Moment bounds for a ligand-centred triangle of three spin-1 ions, with a hole

The cluster has eight orbitals and nine electrons, with model parameters in eV:
- ions A, B and C: orbitals d₁ and d₂ at ε = −12; U = 8, J = 1
- ligand L: orbitals x and y at ε = 0; no interaction
Each atom has Σ εᵢnᵢ + U Σ nᵢ↑nᵢ↓, plus Kanamori's (U − 5J/2)nᵢnⱼ − 2J Sᵢ·Sⱼ + J(c†ᵢ↑c†ᵢ↓cⱼ↓cⱼ↑ + h.c.) for each pair of its orbitals. The hopping −t Σσ (c†ᵢσ cⱼσ + h.c.) has t = 1.5 for A(d₁)–L(x); t = −0.75 for B(d₁)–L(x) and C(d₁)–L(x); t = 1.3 for B(d₁)–L(y); t = −1.3 for C(d₁)–L(y).

E(S) is this finite model's lowest energy with total spin S, measured from −57 eV, the rounded minimum without hopping. Do high-degree operators on single atoms or bilinears between atoms give the better lower bound?

Bounds are rounded outwards (lower ones down, upper ones up). Gaps and percentages come from the printed numbers, and those marked ≤ are rounded up.

Writing n(s) for n electrons with spin s, the interacting atoms have these lowest energies at and near their fillings:
- A, B and C: 1(1/2) at −12; 2(0) at −17; 2(1) at −19; 3(1/2) at −17

Without hopping, a lowest state has 2(1) on A, 2(1) on B, 2(1) on C and 3(1/2) on L, at −19 − 19 − 19. With it, numerical eigenvectors give E(1/2) ≤ −3.6727, E(3/2) ≤ −3.6189, E(5/2) ≤ −3.0287 and E(7/2) ≤ −1.0928. For certified lower bounds we minimize ⟨H⟩ over symmetric moments that make ⟨X†Y⟩ positive semidefinite for X and Y in one list for the whole cluster, in a state annihilated by Σnᵢ − 9, by the total Sᶻ − S and S⁺, and by operators that lead to an impossible sector. The list always has 1, c, c† and the bilinears within each atom.

One route adds the bilinears between atoms, which gives the D, Q and G conditions. The other makes each interacting atom's density matrix positive, and adds the spin-½ parts of its cubic operators c†cc and quintic ones c†c†ccc, with adjoints, in which just one orbital, a hopping one, appears an odd number of times. For example, with A's orbitals numbered in order, the commutator of c₁↑ with that atom's energy is −12c₁↑ + 8n₁↓c₁↑ + 5n₂↑c₁↑ + 6n₂↓c₁↑ − S⁻₂c₁↓ + c†₁↓c₂↓c₂↑. Spin dressing adds Sᶻc↑ + S⁻c↓, with an ion's spin and another atom's hopping electron.

constraints | moments for each S | seconds | E(1/2) ≥ | E(3/2) ≥ | E(5/2) ≥ | gap/|E(1/2)|
atomic density matrices | 279, 279, 279 | 0.5 | −6.340 | −5.801 | −4.704 | 73%
those + cubic | 471, 471, 471 | 1.2 | −4.566 | −4.416 | −3.493 | 24%
those + cubic + quintic | 855, 855, 855 | 2.7 | −4.535 | −4.395 | −3.486 | 23%
DQG | 822, 822, 822 | 3.8 | −4.082 | −3.810 | −3.0310 | 11%
DQG + atomic density matrices | 837, 837, 837 | 6.4 | −4.066 | −3.806 | −3.0310 | 11%
both routes | 1317, 1317, 1317 | 12 | −3.866 | −3.6859 | −3.0292 | 5.3%
both + spin dressing | 1863, 1863, 1863 | 26 | −3.7525 | −3.6583 | −3.0291 | 2.2%

For the doublet, which hopping takes down to −3.67 eV, the atomic route leaves 2.1 times the gap that DQG does. The trial states put the quartet 53.8 meV above the doublet, and the table proves at least 14.4 meV. These are some uncertified optimal moments for S = 1/2, each rounded on its own, where a hop is Σσ (c†c + h.c.).

mean of | first row | with cubic | DQG | last row | trial state, symmetrized
electrons in A(d₁) | 1.000 | 1.182 | 1.243 | 1.241 | 1.249
electrons in A(d₂) | 1.039 | 1.000 | 1.032 | 1.002 | 1.000
electrons in B(d₁) | 1.000 | 1.182 | 1.243 | 1.241 | 1.245
electrons in B(d₂) | 1.039 | 1.000 | 1.032 | 1.002 | 1.000
electrons in C(d₁) | 1.000 | 1.182 | 1.243 | 1.241 | 1.245
electrons in C(d₂) | 1.039 | 1.000 | 1.032 | 1.002 | 1.000
electrons in L(x) | 1.442 | 1.227 | 1.087 | 1.136 | 1.185
electrons in L(y) | 1.441 | 1.227 | 1.087 | 1.135 | 1.076
spin squared on A | 1.944 | 1.716 | 1.568 | 1.588 | 1.599
spin squared on B | 1.944 | 1.716 | 1.567 | 1.588 | 1.583
spin squared on C | 1.944 | 1.716 | 1.567 | 1.588 | 1.583
hop A(d₁)–L(x) | 1.465 | 1.330 | 1.299 | 1.310 | 1.266
hop B(d₁)–L(x) | −0.733 | −0.665 | −0.650 | −0.655 | −0.665
hop B(d₁)–L(y) | 1.269 | 1.152 | 1.125 | 1.135 | 1.147
hop C(d₁)–L(x) | −0.733 | −0.665 | −0.650 | −0.655 | −0.665
spin product of A and B | −0.714 | −0.600 | −0.471 | −0.528 | −0.869

Scaling every hopping changes the comparison as follows.

S | factor | E(S) ≤ | with cubic | gap | DQG | gap
1/2 | 0.25 | −0.2999 | −0.506 | 69% | −0.502 | 67%
1/2 | 0.5 | −1.1138 | −1.686 | 51% | −1.447 | 30%
1/2 | 2 | −10.1812 | −10.913 | 7.2% | −10.491 | 3.0%
1/2 | 4 | −24.3653 | −24.946 | 2.4% | −24.535 | 0.70%
3/2 | 0.25 | −0.2987 | −0.505 | 69% | −0.462 | 55%
3/2 | 0.5 | −1.1009 | −1.657 | 51% | −1.318 | 20%
3/2 | 2 | −10.1233 | −10.742 | 6.1% | −10.2085 | 0.84%
3/2 | 4 | −24.3314 | −24.784 | 1.9% | −24.3633 | 0.13%
5/2 | 0.25 | −0.2736 | −0.451 | 65% | −0.3002 | 9.7%
5/2 | 0.5 | −0.9811 | −1.313 | 34% | −0.9931 | 1.2%
5/2 | 2 | −7.93646 | −8.427 | 6.2% | −7.93662 | ≤0.01%
5/2 | 4 | −18.51691 | −18.937 | 2.3% | −18.51694 | ≤0.01%